Raising a lower bound a few operators at a time: 6 electrons in 5 orbitals of triplet azete

Triplet azete (C₃H₃N, SMILES C1=CN=C1, with its heavy atoms numbered from the left). Bond lengths in Å: C1–C2, C1–C4 1.43; C2–N, N–C4 1.38. We keep 6 electrons in 5 localized ROHF/6-31G orbitals of the triplet, and freeze the other 22. Filled in the mean field: 1 = sp(N), 2 = p(C1) + p(C2) + p(N) + p(C4). Half filled: 3 = p(C1) − p(N), 4 = p(C2) − p(C4). Empty: 5 = p(C1) − p(C2) + p(N) − p(C4).

Let a_p and b_p remove an up and a down electron from orbital p, and E_pq = a_p†a_q + b_p†b_q. Then H = Σ h_pq E_pq + ½ Σ (pq|rs) (E_pq E_rs − δ_qr E_ps) is defined by these rounded integrals, with h_pq = h_qp and (pq|rs) = (qp|rs) = (rs|pq). Any others are set to zero. That can drop small repulsion integrals, apart from their mean field, which we add to h. With that and the rounding, this H is only a model of the active space. Energies are in millihartree.
h11 = −2725, h22 = −2224, h33 = −2156, h44 = −1812, h55 = −1717, h12 = 18, h13 = 14, h15 = 33, h23 = 334, h25 = −97, h35 = 292
(11|11) = 772, (11|22) = 348, (11|33) = 450, (11|44) = 281, (11|55) = 347, (22|22) = 379, (22|33) = 376, (22|44) = 361, (22|55) = 382, (33|33) = 440, (33|44) = 307, (33|55) = 386, (44|44) = 405, (44|55) = 370, (55|55) = 410
(12|12) = 17, (13|13) = 50, (15|15) = 23, (23|23) = 102, (24|24) = 87, (25|25) = 61, (34|34) = 4, (35|35) = 106, (45|45) = 93
(11|12) = −3, (11|13) = −14, (11|15) = −25, (11|23) = −152, (11|25) = 55, (11|35) = −150, (22|13) = 3, (22|23) = −12, (22|25) = 4, (22|35) = −12, (33|13) = −2, (33|15) = −4, (33|23) = −45, (33|25) = 61, (33|35) = −37, (44|12) = −2, (44|15) = 3, (44|25) = −53, (44|35) = −10, (55|13) = 4, (55|23) = 6, (55|25) = 10, (55|35) = 7
(12|13) = −28, (12|15) = 18, (12|23) = 3, (12|25) = 2, (12|35) = 3, (13|15) = −31, (13|23) = 7, (13|35) = 7, (14|24) = −3, (14|45) = 4, (15|23) = 9, (15|25) = −2, (15|35) = 9, (23|25) = −2, (23|35) = 100, (24|34) = 9, (24|45) = −87, (25|35) = 9, (34|45) = −9

E₀ is the lowest energy of this finite-basis H for N↑ = 4 up and N↓ = 2 down electrons. Write u_p = a_p†a_p and d_p = b_p†b_p for the occupations. ⟨H⟩ is linear in the moments, the expectation values of normal-ordered products, which make up the reduced density matrices (RDMs). As H is real, we can take the state to be real, so that a product and its adjoint have the same moment. Minimizing ⟨H⟩ over all values of the moments that meet a chosen set of necessary conditions is a semidefinite program, and gives a lower bound (the variational 2-RDM method, or bootstrap).

The N-representability conditions that we impose are:
- Sum rules: ⟨(N↑ − 4)X⟩ = ⟨(N↓ − 2)X⟩ = 0, where X is 1, a_p†a_q or b_p†b_q.
- Box bounds: a product of occupations has a moment between 0 and 1, and any other moment is within ±0.5.
- ⟨A†A⟩ ≥ 0 for each single operator A that is a product of one or two creators or annihilators.
- The square O†O has ⟨O†O⟩ ≥ 0 for every real combination O of the operators in a chosen basis, so that their moment matrix ⟨A†B⟩ is positive semidefinite. It has a block for each way of changing N↑ and N↓: a†a (with b†b and 1), a†b, b†a, aa, ba, bb, a†a†, a†b†, b†b†, a, b, a† and b†. Complete blocks give the P (pair), Q (hole pair) and G (particle–hole) conditions.

This H is small enough to diagonalize, so we do that first. To make a trial state, we take the main kets of the exact lowest state, and optimize and round their amplitudes. This trial state, which we don't normalize, gives an upper bound. In its kets, pq creates the singlet pair a_p†b_q† + a_q†b_p†, pp creates a_p†b_p†, and a lone p creates a_p†.
ψ = 100|11 22 3 4⟩ − 20|11 34 2 5⟩ − 9|11 55 3 4⟩ − 6|11 22 4 5⟩ + 3|11 33 2 4⟩ + 3|22 33 4 5⟩ − 2|22 55 3 4⟩ + |11 33 4 5⟩ + |11 35 2 4⟩ + |11 55 2 4⟩ + |13 22 4 5⟩ + |15 33 2 4⟩
Its energy is U ≈ −8402.331, and its correlation energy, counted from its first ket, is 45. The orbitals hold 2.00, 1.91, 1.00, 1.00 and 0.10 electrons, each rounded separately. By the gap we mean U minus the lower bound, and by a gain or loss a rise or fall of the lower bound. We also solve with complete blocks beforehand, and use that bound and E₀ to judge our progress and decide when to stop.

We start with the operators that act on a single orbital:
Complete blocks: a, b, a†, b†
Block a†a: 1, u1, u2, u3, u4, u5, d1, d2, d3, d4, d5
Block a†b: a1†b1, a2†b2, a3†b3, a4†b4, a5†b5
Block b†a: b1†a1, b2†a2, b3†a3, b4†a4, b5†a5
Block ba: b1a1, b2a2, b3a3, b4a4, b5a5
Block a†b†: a1†b1†, a2†b2†, a3†b3†, a4†b4†, a5†b5†
The bound is then −11932.

At each step we look for single operators or small groups that would rule out the current minimizer, and shortlist them, mainly by cheap estimates that use ψ. We try each candidate by solving again, and keep the one that raises the bound most per operator. Those that we show or work through are picked afterwards: the winner, and a sample that favours large gains and violations. Choices are made before rounding, and ties or very near ties are broken arbitrarily. Gains, losses and computed bounds follow from the rounded gaps, so a very small gain or loss shows as zero. Moments, matrix entries, weights and other diagnostics are each rounded from unrounded values, so they can disagree in the last digits, or show as zero when small. Numbers are computed in floating point unless they are called proved. Proved bounds are rounded outwards, and the windows between them come from the printed numbers, as do percentages. By the minimizer we mean the optimal moments, taken near their analytic centre if they aren't unique.

The dual solution is a certificate: it writes ⟨H⟩ as the bound plus nonnegative terms, such as weighted squares. A term's slack is its value in ψ, so the slacks add up to the gap and show where the bound, or ψ, falls short. In a tight certificate, an operator's square can therefore have a large weight only if the operator nearly annihilates ψ. A certificate's split into squares isn't unique, so squares that we quote in different places can come from different splits.

Step 1. The gap is 3530. We try 31 candidates, and show 12.
Terms with most slack, taking at most one from each block: 280(0.5 − ⟨d1a2†a3⟩) has 140; 266(0.5 − ⟨u1b3†b5⟩) has 133.
(a) The minimizer has ⟨d2a2†a5⟩ = 0.5 (0.00 in ψ; coefficient 8 in ⟨H⟩, counting every term with this moment), ⟨u2d2⟩ = 0.55 (0.91 in ψ), ⟨a2†a5⟩ = −0.17 (0.00 in ψ; coefficient −194 in ⟨H⟩), ⟨u2⟩ = 0.87, ⟨u5⟩ = 0.38, ⟨d2⟩ = 0.68 and ⟨u5d2⟩ = 0.13. For O = a2†b2† − a5†b2†,
⟨O†O⟩ = [1 − ⟨u2⟩ − ⟨d2⟩ + ⟨u2d2⟩] + [1 − ⟨u5⟩ − ⟨d2⟩ + ⟨u5d2⟩] − 2[⟨d2a2†a5⟩ − ⟨a2†a5⟩] = 0.00 + 0.07 − 1.34 = −1.27, against 0.01 in ψ.
Adding a5†b2† would constrain ⟨a3†b3†b2a5⟩, ⟨a4†b4†b2a5⟩, ⟨u5b2†b5⟩, ⟨a1†b1†b2a5⟩ and ⟨d2a2†a5⟩, whose box-bound terms have slack 100 + 87 + 24 + 18 + 6 = 235. It gains 211.
(b) The minimizer has ⟨a2†b5†b4a4⟩ = 0.5 (0.00 in ψ; coefficient −174 in ⟨H⟩), ⟨u2d5⟩ = 0.08 and ⟨u4d4⟩ = 0. For O = b4a4 − 0.9 b5a2,
⟨O†O⟩ = ⟨u4d4⟩ + 0.81⟨u2d5⟩ − 1.8⟨a2†b5†b4a4⟩ = 0.00 + 0.06 − 0.90 = −0.84, against 0.001 in ψ.
Adding b5a2 would constrain ⟨a2†b5†b3a3⟩, ⟨a2†b5†b4a4⟩, ⟨u2b2†b5⟩ and ⟨a1†b1†b5a2⟩, whose box-bound terms have slack 100 + 87 + 30 + 18 = 235. It gains 213.
Gains from other candidates: a1†a5 → 46; a2†a3 → 361; a3†a2 and a3†a5 → 783; a3†a2, a3†a5 and b2†b3 → 1275; a3†a2, a3†a5 and b3†b5 → 1226; a3†a5 → 335; a3†a5 and b2†b3 → 838; b1†b5 → 39; b2†b3 → 416; b3†b5 → 321.
We keep a3†a2, a3†a5 and b2†b3. The new certificate has a3†a2 in the square of d5 + 0.96 d4 + 0.56 a3†a2 − 2.78 + …, with weight 281.

Step 2. The gap is 2255. We try 31 candidates, and show 12.
Terms with most slack: 222(0.5 − ⟨u1b3†b5⟩) has 111; 218(0.5 − ⟨d1b3†b5⟩) has 109.
(a) The minimizer has ⟨a2†b2†b5a3⟩ = 0.5 (0.00 in ψ; coefficient −4 in ⟨H⟩), ⟨u2⟩ = 0.94, ⟨d5⟩ = 0.22, ⟨u2u3⟩ = 0.44 and ⟨d2d5⟩ = 0.10. For O = b2†b5 − 0.7 a3†a2,
⟨O†O⟩ = [⟨d5⟩ − ⟨d2d5⟩] + 0.49[⟨u2⟩ − ⟨u2u3⟩] − 1.4⟨a2†b2†b5a3⟩ = 0.12 + 0.25 − 0.70 = −0.33, against 0.022 in ψ.
Adding b2†b5 would constrain ⟨d3b2†b5⟩, ⟨u4b2†b5⟩, ⟨u3b2†b5⟩, ⟨u1b2†b5⟩ and 4 more, whose box-bound terms have slack 73 + 72 + 42 + 36 + 34 = 257. It gains 208.
(b) The minimizer has ⟨a1†b5†b1a2⟩ = −0.5 (0.00 in ψ; coefficient 36 in ⟨H⟩), ⟨a2†b4†b5a4⟩ = 0.5 (0.02 in ψ; coefficient −174 in ⟨H⟩), ⟨d1⟩ = 0.67, ⟨d4⟩ = 0.03, ⟨u1d1⟩ = 0.61, ⟨u2d5⟩ = 0.20, ⟨u4d4⟩ = 0 and ⟨a1†b4†b1a4⟩ = −0.04. For O = a2†b5 − 0.7 a1†b1 + 0.7 a4†b4,
⟨O†O⟩ = [⟨d5⟩ − ⟨u2d5⟩] + 0.49[⟨d1⟩ − ⟨u1d1⟩] + 0.49[⟨d4⟩ − ⟨u4d4⟩] + 1.4⟨a1†b5†b1a2⟩ − 1.4⟨a2†b4†b5a4⟩ + 0.98⟨a1†b4†b1a4⟩ = 0.02 + 0.03 + 0.01 − 0.70 − 0.70 − 0.04 = −1.38, against less than 0.01 in ψ.
Adding a2†b5 would constrain ⟨a2†b3†b5a3⟩, ⟨a2†b4†b5a4⟩, ⟨a1†b5†b1a2⟩ and ⟨u2b2†b5⟩, whose box-bound terms have slack 97 + 84 + 18 + 14 = 213. It gains 201.
(c) The minimizer has ⟨u4b3†b5⟩ = −0.5 (0.00 in ψ; coefficient −20 in ⟨H⟩), ⟨u1b3†b5⟩ = 0.5 (0.00 in ψ; coefficient −300 in ⟨H⟩), ⟨u1⟩ = 0.94, ⟨u4⟩ = 0.97, ⟨d3⟩ = 0.66, ⟨u1u4⟩ = 0.91 and ⟨d3d5⟩ = 0.12. For O = u1 − u4 − b5†b3,
⟨O†O⟩ = ⟨u1⟩ + ⟨u4⟩ + [⟨d3⟩ − ⟨d3d5⟩] − 2⟨u1u4⟩ − 2⟨u1b3†b5⟩ + 2⟨u4b3†b5⟩ = 0.94 + 0.97 + 0.54 − 1.82 − 1.00 − 1.00 = −1.37, against 0.08 in ψ.
Adding b5†b3 would constrain ⟨u1b3†b5⟩, ⟨d1b3†b5⟩, ⟨a2†b5†b3a3⟩, ⟨d3b2†b5⟩ and 4 more, whose box-bound terms have slack 111 + 109 + 100 + 73 + 111 = 504. It gains 498.
Gains from other candidates: a1†a3 → 40; a1†a5 → 67; b1†b5 → 59; b3†b2 → 80; b3†b5 → 486; b2†a5 → 88; b5a2 → 171; a2†b5† → 212; a5†b2† → 131.
We keep b5†b3.

Step 3. The gap is 1757. We try 30 candidates, and show 9.
(a) The minimizer has ⟨u1b1†b5⟩ = 0.5 (0.00 in ψ; coefficient −50 in ⟨H⟩), ⟨b1†b5⟩ = −0.24 (0.00 in ψ; coefficient 66 in ⟨H⟩), ⟨d1⟩ = 0.75, ⟨d5⟩ = 0.11, ⟨u1d1⟩ = 0.68 and ⟨u1d5⟩ = 0.11. For O = a1†b1 + a1†b5,
⟨O†O⟩ = [⟨d1⟩ − ⟨u1d1⟩] + [⟨d5⟩ − ⟨u1d5⟩] + 2[⟨b1†b5⟩ − ⟨u1b1†b5⟩] = 0.07 + 0.00 − 1.48 = −1.41, against less than 0.01 in ψ.
Adding a1†b5 would constrain ⟨u1b1†b5⟩, ⟨a1†b3†b5a3⟩, ⟨a1†b4†b5a4⟩ and ⟨a1†b2†b5a2⟩, whose box-bound terms have slack 21 + 7 + 4 + 2 = 34. It gains 48.
(b) The minimizer has ⟨a1†b5†b1a2⟩ = −0.5 (0.00 in ψ; coefficient 36 in ⟨H⟩), ⟨a2†b4†b5a4⟩ = 0.5 (0.02 in ψ; coefficient −174 in ⟨H⟩), ⟨d4⟩ = 0.03, ⟨u2d5⟩ = 0.11, ⟨u4d4⟩ = 0.00 and ⟨a1†b4†b1a4⟩ = −0.05. For O = a2†b5 − 0.7 a1†b1 + 0.7 a4†b4,
⟨O†O⟩ = [⟨d5⟩ − ⟨u2d5⟩] + 0.49[⟨d1⟩ − ⟨u1d1⟩] + 0.49[⟨d4⟩ − ⟨u4d4⟩] + 1.4⟨a1†b5†b1a2⟩ − 1.4⟨a2†b4†b5a4⟩ + 0.98⟨a1†b4†b1a4⟩ = 0.00 + 0.03 + 0.01 − 0.70 − 0.70 − 0.05 = −1.41, against less than 0.01 in ψ.
Adding a2†b5 would constrain ⟨a2†b3†b5a3⟩, ⟨a2†b4†b5a4⟩, ⟨a1†b5†b1a2⟩ and ⟨u2b2†b5⟩, whose box-bound terms have slack 97 + 84 + 18 + 8 = 207. It gains 200.
(c) The minimizer has ⟨a1†a2†a5a3⟩ = 0.5 (0.00 in ψ; coefficient −18 in ⟨H⟩), ⟨a1†b3†b5a5⟩ = −0.5 (0.00 in ψ; coefficient 18 in ⟨H⟩), ⟨u1u5⟩ = 0.66 (0.09 in ψ), ⟨u2⟩ = 0.93, ⟨u5⟩ = 0.73, ⟨d3⟩ = 0.64, ⟨u2u3⟩ = 0.37, ⟨d3d5⟩ = 0 and ⟨a2†b5†b3a3⟩ = −0.5. For O = a1†a5 + 0.7 a3†a2 + 0.7 b5†b3,
⟨O†O⟩ = [⟨u5⟩ − ⟨u1u5⟩] + 0.49[⟨u2⟩ − ⟨u2u3⟩] + 0.49[⟨d3⟩ − ⟨d3d5⟩] − 1.4⟨a1†a2†a5a3⟩ + 1.4⟨a1†b3†b5a5⟩ + 0.98⟨a2†b5†b3a3⟩ = 0.07 + 0.27 + 0.31 − 0.70 − 0.70 − 0.49 = −1.24, against 0.04 in ψ.
Adding a1†a5 would constrain ⟨d1a1†a5⟩, ⟨a1†a2†a5a3⟩, ⟨a1†b3†b5a5⟩, ⟨a1†b3†b2a5⟩ and 4 more, whose box-bound terms have slack 25 + 9 + 9 + 9 + 18 = 70. It gains 73.
Gains from other candidates: a2†a3 → 127; a2†a5 → 168; b1†b3 → 61; b2†b5 → 173; b3†b5 → 117; a2†b5† → 145.
We keep a2†b5. Since a2†b5 puts an electron into the nearly full orbital 2, it nearly annihilates ψ, and its square averages to only 0.0074 there. The new certificate has a2†b5 in the square of a2†b5 − 0.37 a3†b3 + 0.32 a4†b4 − 0.07 a1†b1 + …, with weight 271, and its cross terms with a2†b5 supply all of the coefficient −174 of ⟨a2†b4†b5a4⟩ in ⟨H⟩.

Step 4. The gap is 1557. We try 30 candidates, and show 12.
Terms with most slack: 174(0.5 − ⟨a2†b5†b4a4⟩) has 87; 174(0.5 − ⟨a4†b4†b2a5⟩) has 87.
(a) The minimizer has ⟨u4a1†a5⟩ = −0.5 (0.01 in ψ; coefficient −2 in ⟨H⟩), ⟨d1a1†a5⟩ = 0.5 (0.01 in ψ; coefficient −50 in ⟨H⟩), ⟨u1u5⟩ = 0.71 (0.09 in ψ), ⟨u4⟩ = 0.99, ⟨u5⟩ = 0.79, ⟨d1⟩ = 0.75 and ⟨u4d1⟩ = 0.75. For O = a1†a5 + 0.7 u4 − 0.7 d1,
⟨O†O⟩ = [⟨u5⟩ − ⟨u1u5⟩] + 0.49⟨u4⟩ + 0.49⟨d1⟩ + 1.4⟨u4a1†a5⟩ − 1.4⟨d1a1†a5⟩ − 0.98⟨u4d1⟩ = 0.08 + 0.49 + 0.37 − 0.70 − 0.70 − 0.74 = −1.20, against 0.02 in ψ.
Adding a1†a5 would constrain ⟨d1a1†a5⟩, ⟨a1†a2†a5a3⟩, ⟨a1†b3†b5a5⟩, ⟨a1†b3†b2a5⟩ and 3 more, whose box-bound terms have slack 25 + 9 + 9 + 9 + 16 = 68. It gains 74.
(b) The minimizer has ⟨u5b2†b5⟩ = 0.5 (0.00 in ψ; coefficient 20 in ⟨H⟩) and ⟨a1†b2†b1a5⟩ = −0.5 (0.00 in ψ; coefficient 36 in ⟨H⟩). For A = a5†b2, B = a1†b1 and C = a5†b5,
⟨A†A⟩ = ⟨d2⟩ − ⟨u5d2⟩ = 0.16
⟨A†B⟩ = −⟨a1†b2†b1a5⟩ = 0.5, ⟨B†B⟩ = ⟨d1⟩ − ⟨u1d1⟩ = 0.08
⟨A†C⟩ = ⟨b2†b5⟩ − ⟨u5b2†b5⟩ = −0.52, ⟨B†C⟩ = −⟨a1†b5†b1a5⟩ = 0.08, ⟨C†C⟩ = ⟨d5⟩ − ⟨u5d5⟩ = 0.09
So O = A − 0.8B + 0.8C has ⟨O†O⟩ = −1.5, against 0.90 in ψ.
Adding a5†b2 would constrain ⟨a3†b2†b3a5⟩, ⟨a4†b2†b4a5⟩, ⟨d2a2†a5⟩, ⟨a1†b2†b1a5⟩ and ⟨u5b2†b5⟩, whose box-bound terms have slack 62 + 55 + 22 + 18 + 11 = 168. It gains 222.
(c) The minimizer has ⟨d5b1†b3⟩ = 0.5 (0.00 in ψ; coefficient −10 in ⟨H⟩), ⟨d1d3⟩ = 0.55 (0.04 in ψ), ⟨d3⟩ = 0.67 and ⟨d5⟩ = 0.15. For O = b1†b3 − d5,
⟨O†O⟩ = [⟨d3⟩ − ⟨d1d3⟩] + ⟨d5⟩ − 2⟨d5b1†b3⟩ = 0.12 + 0.15 − 1.00 = −0.73, against 0.009 in ψ.
Adding b1†b3 would constrain ⟨u1b1†b3⟩, ⟨d3b1†b5⟩, ⟨d3b1†b2⟩, ⟨a2†b1†b3a3⟩ and 5 more, whose box-bound terms have slack 12 + 9 + 8 + 7 + 25 = 61. It gains 61.
Gains from other candidates: a1†a3 → 47; a1†a5, a2†a5 and b5†b1 → 328; a2†a5 → 174; a5†a3 → 87; b1†b2 → 26; b5†b1 → 73; b5a2 → 133; b2a5 → 131; a5†b2† → 188.
We keep a5†b2.

Step 5. The gap is 1335. We try 32 candidates, and show 11.
Slack in each block or other part of the certificate, leaving out any that rounds to zero: box bounds 1201, single operators 4, a†a 30, a†b 35, a†b† 18, b 23, a† 19, b† 5.
(a) The minimizer has ⟨d1b2†b5⟩ = −0.5 (−0.01 in ψ; coefficient 74 in ⟨H⟩), ⟨u4b2†b5⟩ = 0.5 (−0.01 in ψ; coefficient −106 in ⟨H⟩), ⟨u4⟩ = 0.99, ⟨d1⟩ = 0.69, ⟨d5⟩ = 0.07, ⟨u4d1⟩ = 0.69 and ⟨d2d5⟩ = 0.07. For O = b2†b5 + 0.7 d1 − 0.6 u4,
⟨O†O⟩ = [⟨d5⟩ − ⟨d2d5⟩] + 0.49⟨d1⟩ + 0.36⟨u4⟩ + 1.4⟨d1b2†b5⟩ − 1.2⟨u4b2†b5⟩ − 0.84⟨u4d1⟩ = 0.00 + 0.34 + 0.36 − 0.70 − 0.60 − 0.58 = −1.18, against 0.03 in ψ.
Adding b2†b5 would constrain ⟨u4b2†b5⟩, ⟨a3†b5†b2a5⟩, ⟨u3b2†b5⟩, ⟨d1b2†b5⟩ and ⟨a2†b2†b5a3⟩, whose box-bound terms have slack 110 + 9 + 6 + 3 + 2 = 130. It gains 131.
(b) The minimizer has ⟨a1†a2†a5a3⟩ = 0.5 (0.00 in ψ; coefficient −18 in ⟨H⟩), ⟨a1†b3†b5a5⟩ = −0.5 (0.00 in ψ; coefficient 18 in ⟨H⟩), ⟨a2†b5†b3a3⟩ = −0.46 (0.00 in ψ; coefficient 200 in ⟨H⟩), ⟨u2⟩ = 0.96, ⟨u5⟩ = 0.55, ⟨d3⟩ = 0.58, ⟨u1u5⟩ = 0.49, ⟨u2u3⟩ = 0.52 and ⟨d3d5⟩ = 0. For O = a1†a5 + 0.7 a3†a2 + 0.7 b5†b3,
⟨O†O⟩ = [⟨u5⟩ − ⟨u1u5⟩] + 0.49[⟨u2⟩ − ⟨u2u3⟩] + 0.49[⟨d3⟩ − ⟨d3d5⟩] − 1.4⟨a1†a2†a5a3⟩ + 1.4⟨a1†b3†b5a5⟩ + 0.98⟨a2†b5†b3a3⟩ = 0.06 + 0.22 + 0.28 − 0.70 − 0.70 − 0.45 = −1.29, against 0.04 in ψ.
Adding a1†a5 would constrain ⟨d1a1†a5⟩, ⟨a1†a2†a5a3⟩, ⟨a1†b3†b5a5⟩, ⟨a1†b3†b2a5⟩ and 4 more, whose box-bound terms have slack 25 + 9 + 9 + 9 + 21 = 73. It gains 79.
(c) The minimizer has ⟨d5a1†a3⟩ = −0.5 (0.00 in ψ; coefficient 8 in ⟨H⟩), ⟨u1⟩ = 0.94 and ⟨u1u3⟩ = 0.50. For O = d5 + 0.7 a3†a1,
⟨O†O⟩ = ⟨d5⟩ + 0.49[⟨u1⟩ − ⟨u1u3⟩] + 1.4⟨d5a1†a3⟩ = 0.07 + 0.22 − 0.70 = −0.41, against 0.029 in ψ.
Adding a3†a1 would constrain ⟨d1a1†a3⟩, ⟨u3a1†a5⟩, ⟨u3a1†a2⟩, ⟨a1†b2†b3a3⟩ and 5 more, whose box-bound terms have slack 14 + 9 + 8 + 7 + 21 = 59. It gains 63.
Gains from other candidates: a2†a5 → 132; b1†b3 → 63; b3†b1 → 48; b5†b1 → 66; a1†b3 → 46; b5a2 → 121; b2a5 → 101; a2†b5† → 133.
We keep a2†b5†. Since a2†b5† puts an electron into the nearly full orbital 2, it nearly annihilates ψ, and its square averages to only 0.0001 there. The new certificate has a2†b5† in the square of a2†b5† − 0.41 a4†b4† − 0.37 a2†b2† − 0.22 a5†b5† + …, with weight 213, and its cross terms with a2†b5† supply all of the coefficient −174 of ⟨a2†b5†b4a4⟩ in ⟨H⟩.

Step 6. The gap is 1202. We try 30 candidates, and show 8.
(a) The minimizer has ⟨a4†b4†b2a5⟩ = 0.5 (0.00 in ψ; coefficient −174 in ⟨H⟩), ⟨u5⟩ = 0.43 (0.09 in ψ), ⟨u4⟩ = 0.95, ⟨d2⟩ = 0.75, ⟨d4⟩ = 0.05, ⟨u4d4⟩ = 0.00 and ⟨u5d2⟩ = 0.18. For O = a4†b4† − a5†b2†,
⟨O†O⟩ = [1 − ⟨u4⟩ − ⟨d4⟩ + ⟨u4d4⟩] + [1 − ⟨u5⟩ − ⟨d2⟩ + ⟨u5d2⟩] − 2⟨a4†b4†b2a5⟩ = 0.00 + 0.00 − 1.00 = −1.00, against less than 0.01 in ψ.
Adding a5†b2† would constrain ⟨a4†b4†b2a5⟩ and ⟨a1†b1†b2a5⟩, whose box-bound terms have slack 87 + 18 = 105. It gains 117.
(b) The minimizer has ⟨u4a1†a5⟩ = −0.5 (0.01 in ψ; coefficient −2 in ⟨H⟩), ⟨d1a1†a5⟩ = 0.5 (0.01 in ψ; coefficient −50 in ⟨H⟩), ⟨u1u5⟩ = 0.37 (0.09 in ψ), ⟨d1⟩ = 0.78 and ⟨u4d1⟩ = 0.78. For O = a1†a5 + 0.7 u4 − 0.7 d1,
⟨O†O⟩ = [⟨u5⟩ − ⟨u1u5⟩] + 0.49⟨u4⟩ + 0.49⟨d1⟩ + 1.4⟨u4a1†a5⟩ − 1.4⟨d1a1†a5⟩ − 0.98⟨u4d1⟩ = 0.06 + 0.47 + 0.38 − 0.70 − 0.70 − 0.76 = −1.25, against 0.02 in ψ.
Adding a1†a5 would constrain ⟨d1a1†a5⟩, ⟨a1†a2†a5a3⟩, ⟨a1†b3†b5a5⟩, ⟨a1†b3†b2a5⟩ and 6 more, whose box-bound terms have slack 25 + 9 + 9 + 9 + 23 = 75. It gains 80.
(c) The minimizer has ⟨d1b2†b5⟩ = −0.5 (−0.01 in ψ; coefficient 74 in ⟨H⟩), ⟨u4b2†b5⟩ = 0.5 (−0.01 in ψ; coefficient −106 in ⟨H⟩), ⟨d5⟩ = 0.09 and ⟨d2d5⟩ = 0.09. For O = b2†b5 + 0.7 d1 − 0.6 u4,
⟨O†O⟩ = [⟨d5⟩ − ⟨d2d5⟩] + 0.49⟨d1⟩ + 0.36⟨u4⟩ + 1.4⟨d1b2†b5⟩ − 1.2⟨u4b2†b5⟩ − 0.84⟨u4d1⟩ = 0.00 + 0.38 + 0.34 − 0.70 − 0.60 − 0.66 = −1.24, against 0.03 in ψ.
Adding b2†b5 would constrain ⟨u4b2†b5⟩, ⟨a3†b5†b2a5⟩, ⟨u3b2†b5⟩, ⟨d1b2†b5⟩ and ⟨a2†b2†b5a3⟩, whose box-bound terms have slack 110 + 9 + 6 + 3 + 2 = 130. It gains 135.
Gains from other candidates: a1†a2 → 24; a3†a1 → 62; b1†b3 → 63; b2a5 → 98; a1†b3† → 34.
We keep b2†b5. The new certificate has b2†b5 in the square of b2†b5 − 0.77 u4 + 0.52 u2 + 0.06 a3†a5 + …, with weight 140, and its cross terms with b2†b5 supply all of the coefficient 18 of ⟨a3†b5†b2a5⟩ in ⟨H⟩.

Step 7. The gap is 1067. We try 32 candidates, and show 9.
(a) The minimizer has ⟨d4a2†a5⟩ = 0.5 (0.00 in ψ; coefficient −106 in ⟨H⟩), ⟨u2u5⟩ = 0.44 (0.08 in ψ), ⟨u5⟩ = 0.47 and ⟨d4⟩ = 0.05. For O = a2†a5 − d4,
⟨O†O⟩ = [⟨u5⟩ − ⟨u2u5⟩] + ⟨d4⟩ − 2⟨d4a2†a5⟩ = 0.03 + 0.05 − 1.00 = −0.92, against 0.044 in ψ.
Adding a2†a5 would constrain ⟨d4a2†a5⟩, ⟨a2†b3†b5a5⟩, ⟨d3a2†a5⟩, ⟨u1a2†a5⟩ and ⟨a2†b3†b2a5⟩, whose box-bound terms have slack 108 + 9 + 6 + 3 + 2 = 128. It gains 122.
(b) The minimizer has ⟨d5b1†b2⟩ = −0.5 (0.00 in ψ; coefficient 4 in ⟨H⟩), ⟨d5⟩ = 0.04, ⟨d1d5⟩ = 0 and ⟨d2d5⟩ = 0. For O = b1†b5 − b2†b5,
⟨O†O⟩ = [⟨d5⟩ − ⟨d1d5⟩] + [⟨d5⟩ − ⟨d2d5⟩] + 2⟨d5b1†b2⟩ = 0.04 + 0.04 − 1.00 = −0.92, against 0.008 in ψ.
Adding b1†b5 would constrain ⟨u1b1†b5⟩, ⟨a3†b5†b1a5⟩, ⟨a2†b1†b5a3⟩, ⟨d3b1†b5⟩ and 4 more, whose box-bound terms have slack 21 + 9 + 9 + 9 + 21 = 69. It gains 76.
(c) The minimizer has ⟨d1a1†a5⟩ = 0.5 (0.01 in ψ; coefficient −50 in ⟨H⟩) and ⟨d1a1†a3⟩ = 0.5 (0.00 in ψ; coefficient −28 in ⟨H⟩). For A = b1†a1, B = b1†a5, C = b1†a3 and D = b3†a1,
⟨A†A⟩ = ⟨u1⟩ − ⟨u1d1⟩ = 0.26
⟨A†B⟩ = ⟨a1†a5⟩ − ⟨d1a1†a5⟩ = −0.67, ⟨B†B⟩ = ⟨u5⟩ − ⟨u5d1⟩ = 0.16
⟨A†C⟩ = ⟨a1†a3⟩ − ⟨d1a1†a3⟩ = −0.61, ⟨B†C⟩ = ⟨a3†a5⟩ − ⟨d1a3†a5⟩ = −0.18, ⟨C†C⟩ = ⟨u3⟩ − ⟨u3d1⟩ = 0.16
⟨A†D⟩ = −⟨u1b1†b3⟩ = −0.5, ⟨B†D⟩ = −⟨a1†b1†b3a5⟩ = −0.5, ⟨C†D⟩ = −⟨a1†b1†b3a3⟩ = 0.00, ⟨D†D⟩ = ⟨u1⟩ − ⟨u1d3⟩ = 0.50
So O = A + 0.9B + 0.6C + 0.6D has ⟨O†O⟩ = −2.6, against 0.32 in ψ.
Adding b1†a3, b1†a5 and b3†a1 would constrain ⟨a1†b1†b3a5⟩, ⟨d1a1†a5⟩, ⟨d1a1†a3⟩, ⟨u1b1†b3⟩ and 9 more, whose box-bound terms have slack 29 + 25 + 14 + 12 + 43 = 123. They gain 106, and separately they gain 21, 37 and 14.
Gains from other candidates: b1†b2 → 26; b1†b3, b1†b5 and b3†b1 → 149; b3†b1 → 51; a1†b3 → 44; b2a5 → 91; a5†b2† → 116.
We keep a2†a5.

In tables, O combines the new operators, and perhaps some already in the basis, so that its square has a negative average at the minimizer.

Step 8. The gap is 945. We try 31 candidates, and show 9.
Terms with most slack: 174(0.5 − ⟨a4†b4†b2a5⟩) has 87; the square of a3†b3 − 0.82 a5†b2 − 0.73 a2†b2 − 0.69 a2†b5 + … with weight 115 has 34.
The off-diagonal moments that lower the minimizer's energy most, relative to ψ, are ⟨a3†a5⟩ = −0.20 (0.06 in ψ; coefficient 584 in ⟨H⟩), ⟨b2†b3⟩ = −0.17 (−0.04 in ψ; coefficient 668 in ⟨H⟩) and ⟨a4†b4†b2a5⟩ = 0.5 (0.00 in ψ; coefficient −174 in ⟨H⟩).
add | O | ⟨O†O⟩ | in ψ | gain
a1†a3 | a1†a3 − 0.7 a2†a5 + 0.7 d5 | −1.3 | 0.01 | 47
a1†a5 | a1†a5 − 0.6 a2†a5 − 0.6 b2†b5 + 0.6 d4 | −1.7 | 0.02 | 83
a2†a1 | a2†a1 + 0.7 b2†b5 − 0.7 d4 | −1.3 | 0.03 | 33
b1†b5 | b1†b5 − 0.6 a2†a5 − 0.6 b2†b5 + 0.6 d4 | −1.7 | 0.02 | 79
a1†b3 | a1†b1 + a1†b3 | −1.5 | <0.01 | 45
a2†b3 | a2†b3 − 0.7 a4†b4 − 0.7 a5†b5 | −1.4 | 0.02 | 49
b2a5 | b4a4 − 0.9 b2a5 | −0.72 | 0.004 | 91
a2†b3† | a2†b3† + a4†b4† | −1.0 | 0.01 | 39
a5†b2† | a4†b4† − a5†b2† | −1.0 | <0.01 | 118
We keep a5†b2†.

Step 9. The gap is 827. We try 32 candidates, and show 12.
(a) The minimizer has ⟨a2†b2†b1a5⟩ = −0.5 (0.00 in ψ; coefficient 4 in ⟨H⟩), ⟨d5b1†b2⟩ = −0.5 (0.00 in ψ; coefficient 4 in ⟨H⟩), ⟨u5⟩ = 0.43, ⟨d2⟩ = 0.76, ⟨d5⟩ = 0.04, ⟨u2u5⟩ = 0.40, ⟨d1d2⟩ = 0.45 and ⟨d5a2†a5⟩ = −0.02. For O = b1†b2 + 0.9 a2†a5 + 0.9 d5,
⟨O†O⟩ = [⟨d2⟩ − ⟨d1d2⟩] + 0.81[⟨u5⟩ − ⟨u2u5⟩] + 0.81⟨d5⟩ + 1.8⟨a2†b2†b1a5⟩ + 1.8⟨d5b1†b2⟩ + 1.62⟨d5a2†a5⟩ = 0.31 + 0.02 + 0.03 − 0.90 − 0.90 − 0.03 = −1.47, against 0.02 in ψ.
Adding b1†b2 would constrain ⟨d3b1†b2⟩, ⟨b1†b3†b5b2⟩, ⟨a2†b1†b2a3⟩, ⟨a3†b2†b1a5⟩ and 6 more, whose box-bound terms have slack 8 + 6 + 3 + 3 + 10 = 30. It gains 27.
(b) The minimizer has ⟨u1b1†b3⟩ = 0.5 (0.00 in ψ; coefficient −28 in ⟨H⟩), ⟨b1†b3⟩ = −0.34 (0.00 in ψ; coefficient 28 in ⟨H⟩), ⟨d3⟩ = 0.47 (0.04 in ψ), ⟨u1⟩ = 0.93, ⟨d1⟩ = 0.66, ⟨u1d1⟩ = 0.60 and ⟨u1d3⟩ = 0.47. For O = a1†b1† − a1†b3†,
⟨O†O⟩ = [1 − ⟨u1⟩ − ⟨d1⟩ + ⟨u1d1⟩] + [1 − ⟨u1⟩ − ⟨d3⟩ + ⟨u1d3⟩] − 2[⟨u1b1†b3⟩ − ⟨b1†b3⟩] = 0.01 + 0.07 − 1.68 = −1.60, against less than 0.01 in ψ.
Adding a1†b3† would constrain ⟨u1b1†b3⟩, ⟨a1†b3†b5a5⟩, ⟨a1†b3†b2a5⟩, ⟨a1†b3†b5a2⟩ and 2 more, whose box-bound terms have slack 12 + 9 + 9 + 3 + 5 = 38. It gains 43.
(c) The minimizer has ⟨u5a1†a2⟩ = −0.5 (0.00 in ψ; coefficient 4 in ⟨H⟩), ⟨d4a1†a5⟩ = −0.5 (0.00 in ψ; coefficient 6 in ⟨H⟩), ⟨u1u5⟩ = 0.37 (0.09 in ψ), ⟨d4⟩ = 0.07 and ⟨d4a2†a5⟩ = 0.03. For O = a1†a5 − 0.7 a2†a5 + 0.7 d4,
⟨O†O⟩ = [⟨u5⟩ − ⟨u1u5⟩] + 0.49[⟨u5⟩ − ⟨u2u5⟩] + 0.49⟨d4⟩ + 1.4⟨u5a1†a2⟩ + 1.4⟨d4a1†a5⟩ − 0.98⟨d4a2†a5⟩ = 0.06 + 0.01 + 0.03 − 0.70 − 0.70 − 0.03 = −1.33, against 0.02 in ψ.
Adding a1†a5 would constrain ⟨d1a1†a5⟩, ⟨a1†a2†a5a3⟩, ⟨a1†b3†b5a5⟩, ⟨a1†b3†b2a5⟩ and 8 more, whose box-bound terms have slack 25 + 9 + 9 + 9 + 31 = 83. It gains 84.
Gains from other candidates: a1†a5, a5†a1 and b5†b1 → 188; a3†a1 → 72; a5†a1 → 67; b1†b3 → 65; b1†b5 → 79; b5†b1 → 80; a1†b3 → 45; b1†a3, b1†a5 and b3†a1 → 106; a2†b3† → 37.
We keep a1†a5.

Step 10. The gap is 743. We try 31 candidates, and show 6.
add | O | ⟨O†O⟩ | in ψ | gain
a2†a1 | a2†a1 + 0.7 b2†b5 − 0.7 d4 | −1.3 | 0.03 | 27
b1†b3 | b1†b3 + 0.7 u4 − 0.7 b2†b5 − 0.6 u1 | −1.7 | 0.03 | 90
b1†b5 | b1†b5 − 0.6 a2†a5 − 0.6 b2†b5 + 0.6 d4 | −1.7 | 0.02 | 79
b5†b1 | b5†b1 + 0.9 b5†b3 + 0.7 u5 − 0.5 u1 | −1.9 | 1.3 | 81
a1†b2, a1†b5, a3†b1 | a1†b1 + 0.8 a1†b2 + 0.8 a3†b1 + 0.7 a1†b5 | −3.9 | 0.04 | 152
b2†a3 | b2†a3 + 0.8 b1†a1 | −0.54 | 0.045 | 31
We keep b1†b3, which moves an electron from p(C1) − p(N) to sp(N). The new certificate has b1†b3 in the square of a1†a5 − 0.63 b1†b3 − 0.58 u5 + 1.67 + …, with weight 49, and its cross terms with b1†b3 supply all of the coefficient −62 of ⟨a1†b3†b1a5⟩ in ⟨H⟩.

Steps 11 to 35, showing only what we keep:
step | gap | add | O | ⟨O†O⟩ | in ψ | gain
11 | 653 | b5†b1 | b5†b1 − 0.8 u1 + 0.8 u4 + 0.8 d4 | −1.7 | 1.0 | 68
12 | 585 | a1†a3 | a1†a3 − 0.7 a2†a5 + 0.7 d5 | −1.3 | 0.01 | 71
13 | 514 | b1†b5 | b1†b5 − 0.7 a1†a3 − 0.7 b2†b5 | −1.3 | <0.01 | 59
14 | 455 | b3†b5 | b3†b5 + 0.7 a1†a3 + 0.7 a1†a5 | −1.4 | 0.01 | 61
15 | 394 | a2†a1 | a2†a1 + 0.7 b3†b5 − 0.7 d4 | −1.3 | 0.03 | 57
16 | 337 | b3†b1 | a1†a5 + a2†a1 − 0.9 b3†b1 | −1.2 | 0.74 | 64
17 | 273.2 | b1†b2 | b1†b2 − 0.8 u1 + 0.8 u2 | −1.4 | 0.01 | 46.4
18 | 226.8 | a3†b2† | a3†b2† − 0.8 a1†b1† + 0.8 a4†b4† | −1.5 | 0.05 | 42.8
19 | 184.0 | b3†b2 | a1†a3 + a1†a5 + 0.9 b3†b2 | −1.2 | 0.73 | 42.1
20 | 141.9 | a3†b5† | a4†b4† − 0.9 a3†b5† | −0.78 | 0.035 | 14.9
21 | 127.0 | a5†a3 | b1†b2 + 0.5 a5†a3 | −0.25 | 0.23 | 15.6
22 | 111.4 | a2†b3 | a2†b3 − a4†b4 | −0.95 | 0.033 | 12.1
23 | 99.3 | a5†b3† | a4†b4† − 0.5 a5†b3† | −0.29 | 0.23 | 10.9
24 | 88.4 | a2†b3† | a2†b3† + a4†b4† | −1.0 | 0.01 | 11.2
25 | 77.2 | a5†b3 | a4†b4 + a5†b3 | −0.95 | 0.048 | 10.3
26 | 66.9 | a3†b5 | a3†b5 + a4†b4 | −1.0 | 0.03 | 9.9
27 | 57.0 | a3†b2 | a3†b2 − a4†b4 | −1.0 | 0.02 | 9.6
28 | 47.4 | a2†a3 | a2†a3 + b1†b2 | −1.0 | 0.01 | 7.4
29 | 40.0 | a1†b5 | a1†b5 − a4†b4 | −1.0 | 0.04 | 6.2
30 | 33.8 | a5†b1 | a2†b2 − 0.5 a5†b1 | −0.28 | 0.23 | 6.3
31 | 27.51 | a1†b5† | a1†b5† + a4†b4† | −1.0 | <0.01 | 6.06
32 | 21.45 | a5†b1† | a4†b4† + a5†b1† | −1.0 | <0.01 | 4.36
33 | 17.09 | a2†b1† | a2†b1† − a4†b4† | −1.0 | 0 | 4.09
34 | 13.00 | a1†b2† | a1†b2† − a4†b4† | −1.0 | <0.01 | 3.66
35 | 9.34 | a1†b2 | a1†b2 + a4†b4 | −1.0 | 0.04 | 3.24

With 37 operators added, the bound is −8408.43 and the gap is 6.10. We stop here to keep the program small.

Gains from completing one block: a†a → 5.72; a†b → 5.42; b†a → 3.68; aa → 0.00; ba → 4.24; bb → 0.14; a†a† → 0.53; a†b† → 5.25; b†b† → 0.00.
Completing every block, which gives all of P, Q and G, would leave a gap of 0.184. Adding the T1 and T2 conditions as well, ⟨O†O + OO†⟩ ≥ 0 for every cubic O, would leave 0.184.

Call an orbital full if it holds over 1.5 electrons in ψ, empty if under 0.5, and otherwise half-full. This is what the bound loses when a whole class of operators is taken out of the basis, leaving aside the constant and any linear operators:
takes electrons from | puts them into | operators | loss
full | full | 11 | 225.9
half-full | full | 5 | 86.5
empty | full | 6 | 154.3
full | half-full | 4 | 25.9
half-full | half-full | 8 | 421
empty | half-full | 3 | 63.8
half-full | empty | 3 | 25.9
empty | empty | 4 | 94.8
full | empty | 3 | 75.1
full, full | – | 2 | 0.41
half-full, half-full | – | 2 | 24.5
empty, empty | – | 1 | 24.4
– | full, full | 4 | 79.6
– | empty, full | 4 | 185.7
– | full, half-full | 2 | 46.9
– | half-full, half-full | 2 | 254.4
– | empty, half-full | 2 | 27.2
– | empty, empty | 1 | 1.08

The sum-of-squares certificate for the conditions that we chose, rounded to rational numbers and verified in exact arithmetic, proves E₀ ≥ −8408.44. These are some of its main squares:
weight | operator | slack
465 | a4†b4 − 0.2 a5†b5 − 0.19 a2†b2 + 0.19 a2†b5 + … | 0.05
383 | a2†b5 + 0.2 a3†b3 + 0.15 a2†b2 − 0.14 a5†b2 + … | 0.03
227 | u5 + 0.86 u4 + 0.77 u3 − 2.5 + … | 0.3
168 | a3†a5 + 0.79 a2†a3 + 0.78 b3†b5 − 0.82 + … | 0.5
130 | a2†b2† + 0.8 a2†b5† + 0.26 a3†b2† + 0.24 a2†b3† + … | 0.1
42 | u4 + 0.8 d4 − 0.64 d3 − 0.52 d5 + … | 0.1
To see why a2†b5 and a5†b2 go together, note that a2†b5|11 55 3 4⟩ = −a5†b2|11 22 3 4⟩. These kets have amplitudes −9 and 100 in ψ, so they cancel in a2†b5 − 0.09 a5†b2. Its square averages to 0 in ψ, against 0.0074 for a2†b5 alone.

With the trial state, we have proved −8408.44 ≤ E₀ ≤ −8402.33, a window of 6.11, or 14% of ψ's correlation energy. Our earlier diagonalization gave E₀ ≈ −8402.51, so the lower bound is off by 5.93 and the upper by 0.18.